Both sides of a second-order energy for a well between two plateaus

(a) A particle on the line has H = −d²/dx² + V with V = 12 tanh²x + 3 tanh x (ħ²/2m = 1). E₀ is its lowest energy. Put t = tanh x ∈ (−1, 1), so that t′ = 1 − t² and V = 12t² + 3t, which tends to 9 on the left and 15 on the right. Adding εO to V, with O = t³ and small ε > 0, changes E₀ by ε⟨O⟩ − ε²χ to second order. Enclose χ.
(b) A particle on the line has H = −d²/dx² + V with V = 20 tanh²x + 4 tanh x (ħ²/2m = 1). Put t = tanh x ∈ (−1, 1), so that t′ = 1 − t² and V = 20t² + 4t, which tends to 16 on the left and 24 on the right. The rest is as in (a).

Bounds are rounded outwards (lower ones down, upper ones up). Percentages come from the rounded numbers as printed.

(a) This is the Rosen–Morse problem, with the state φ = e^(−x/2) sech³x and a gap Δ = 75/16 above it. Averaging over the normalized φ², (n + 6)⟨tⁿ⁺¹⟩ = n⟨tⁿ⁻¹⟩ − ⟨tⁿ⟩, so ⟨t³⟩ = −1/16 and ⟨t⁶⟩ = 1/32. Then Q = O − ⟨O⟩ = t³ + 1/16 has the variance ⟨t⁶ + t³/8 + 1/256⟩ = 1/32 − 1/128 + 1/256 = 7/256, and χ = (Qφ, (H − E₀)⁻¹Qφ) ≤ ⟨Q²⟩/Δ = 7/1200 < 0.00584.

For any g let J = 2⟨gQ⟩ − ⟨g′²⟩, with g′ = dg/dx, and Rφ = Qφ − (H − E₀)gφ. Then ⟨R⟩ = 0 and χ − J = (Rφ, (H − E₀)⁻¹Rφ), so J ≤ χ ≤ J + ⟨R²⟩/Δ.

Take g = t/10, so that R = 9t³/5 + t²/10 − 4t/5 − 3/80. With ⟨t⟩ = −1/6, ⟨t²⟩ = 1/6, ⟨t⁴⟩ = 1/16 and ⟨t⁵⟩ = −1/32 as well,
  ⟨gQ⟩ = ⟨t⁴/10 + t/160⟩ = 1/160 − 1/960 = 1/192
  ⟨g′²⟩ = ⟨t⁴/100 − t²/50 + 1/100⟩ = 1/1600 − 1/300 + 1/100 = 7/960
  ⟨R²⟩ = ⟨81t⁶/25 + 9t⁵/25 − 287t⁴/100 − 59t³/200 + 253t²/400 + 3t/50 + 9/6400⟩ = 81/800 − 9/800 − 287/1600 + 59/3200 + 253/2400 − 1/100 + 9/6400 = 497/19200
so χ ≥ 1/96 − 7/960 = 1/320 > 0.00312 and χ ≤ 1/320 + 497/90000 = 3113/360000 < 0.00865.

Take g = t/15 − t²/15, so that R = −6t⁴/5 + 7t³/5 + 7t²/5 − 2t/5 − 11/80. With ⟨t⁷⟩ = −7/384 and ⟨t⁸⟩ = 7/384 as well,
  ⟨gQ⟩ = ⟨−t⁵/15 + t⁴/15 − t²/240 + t/240⟩ = 1/480 + 1/240 − 1/1440 − 1/1440 = 7/1440
  ⟨g′²⟩ = ⟨4t⁶/225 − 4t⁵/225 − 7t⁴/225 + 8t³/225 + 2t²/225 − 4t/225 + 1/225⟩ = 1/1800 + 1/1800 − 7/3600 − 1/450 + 1/675 + 2/675 + 1/225 = 7/1200
  ⟨R²⟩ = ⟨36t⁸/25 − 84t⁷/25 − 7t⁶/5 + 122t⁵/25 + 117t⁴/100 − 301t³/200 − 9t²/40 + 11t/100 + 121/6400⟩ = 21/800 + 49/800 − 7/160 − 61/400 + 117/1600 + 301/3200 − 3/80 − 11/600 + 121/6400 = 413/19200
so χ ≥ 7/720 − 7/1200 = 7/1800 > 0.00388 and χ ≤ 7/1800 + 413/90000 = 763/90000 < 0.00848.

So 0.00388 ≤ χ ≤ 0.00584, a gap of 36% of χ itself. Numerically (uncertified) χ ≈ 0.005428. On the same scale the lower bounds 0.00312 and 0.00388 miss it by 43% and 29%, and the upper bounds 0.00584, 0.00865 and 0.00848 by 7.6%, 59% and 56%.

(b) This is the Rosen–Morse problem, with the state φ = e^(−x/2) sech⁴x and a gap Δ = 245/36 above it. Averaging over the normalized φ², (n + 8)⟨tⁿ⁺¹⟩ = n⟨tⁿ⁻¹⟩ − ⟨tⁿ⟩, so ⟨t³⟩ = −3/80 and ⟨t⁶⟩ = 1/64. Then Q = O − ⟨O⟩ = t³ + 3/80 has the variance ⟨t⁶ + 3t³/40 + 9/6400⟩ = 1/64 − 9/3200 + 9/6400 = 91/6400, and χ = (Qφ, (H − E₀)⁻¹Qφ) ≤ ⟨Q²⟩/Δ = 117/56000 < 0.00209.

Take g = t/20, so that R = 3t³/2 + t²/20 − t/2 − 1/80. With ⟨t⟩ = −1/8, ⟨t²⟩ = 1/8, ⟨t⁴⟩ = 3/80 and ⟨t⁵⟩ = −1/64 as well,
  ⟨gQ⟩ = ⟨t⁴/20 + 3t/1600⟩ = 3/1600 − 3/12800 = 21/12800
  ⟨g′²⟩ = ⟨t⁴/400 − t²/200 + 1/400⟩ = 3/32000 − 1/1600 + 1/400 = 63/32000
  ⟨R²⟩ = ⟨9t⁶/4 + 3t⁵/20 − 599t⁴/400 − 7t³/80 + 199t²/800 + t/80 + 1/6400⟩ = 9/256 − 3/1280 − 1797/32000 + 21/6400 + 199/6400 − 1/640 + 1/6400 = 77/8000
so χ ≥ 21/6400 − 63/32000 = 21/16000 > 0.00131 and χ ≤ 21/16000 + 99/70000 = 1527/560000 < 0.00273.

Take g = t/30 − t²/30, so that R = −11t⁴/15 + 19t³/15 + 5t²/6 − 4t/15 − 1/16. With ⟨t⁷⟩ = −1/128 and ⟨t⁸⟩ = 1/128 as well,
  ⟨gQ⟩ = ⟨−t⁵/30 + t⁴/30 − t²/800 + t/800⟩ = 1/1920 + 1/800 − 1/6400 − 1/6400 = 7/4800
  ⟨g′²⟩ = ⟨t⁶/225 − t⁵/225 − 7t⁴/900 + 2t³/225 + t²/450 − t/225 + 1/900⟩ = 1/14400 + 1/14400 − 7/24000 − 1/3000 + 1/3600 + 1/1800 + 1/900 = 7/4800
  ⟨R²⟩ = ⟨121t⁸/225 − 418t⁷/225 + 86t⁶/225 + 563t⁵/225 + 199t⁴/1800 − 217t³/360 − 119t²/3600 + t/30 + 1/256⟩ = 121/28800 + 209/14400 + 43/7200 − 563/14400 + 199/48000 + 217/9600 − 119/28800 − 1/240 + 1/256 = 763/96000
so χ ≥ 7/2400 − 7/4800 = 7/4800 > 0.00145 and χ ≤ 7/4800 + 327/280000 = 1103/420000 < 0.00263.

So 0.00145 ≤ χ ≤ 0.00209, a gap of 34% of χ itself. Numerically (uncertified) χ ≈ 0.001903. On the same scale the lower bounds 0.00131 and 0.00145 miss it by 31% and 24%, and the upper bounds 0.00209, 0.00273 and 0.00263 by 9.8%, 43% and 38%.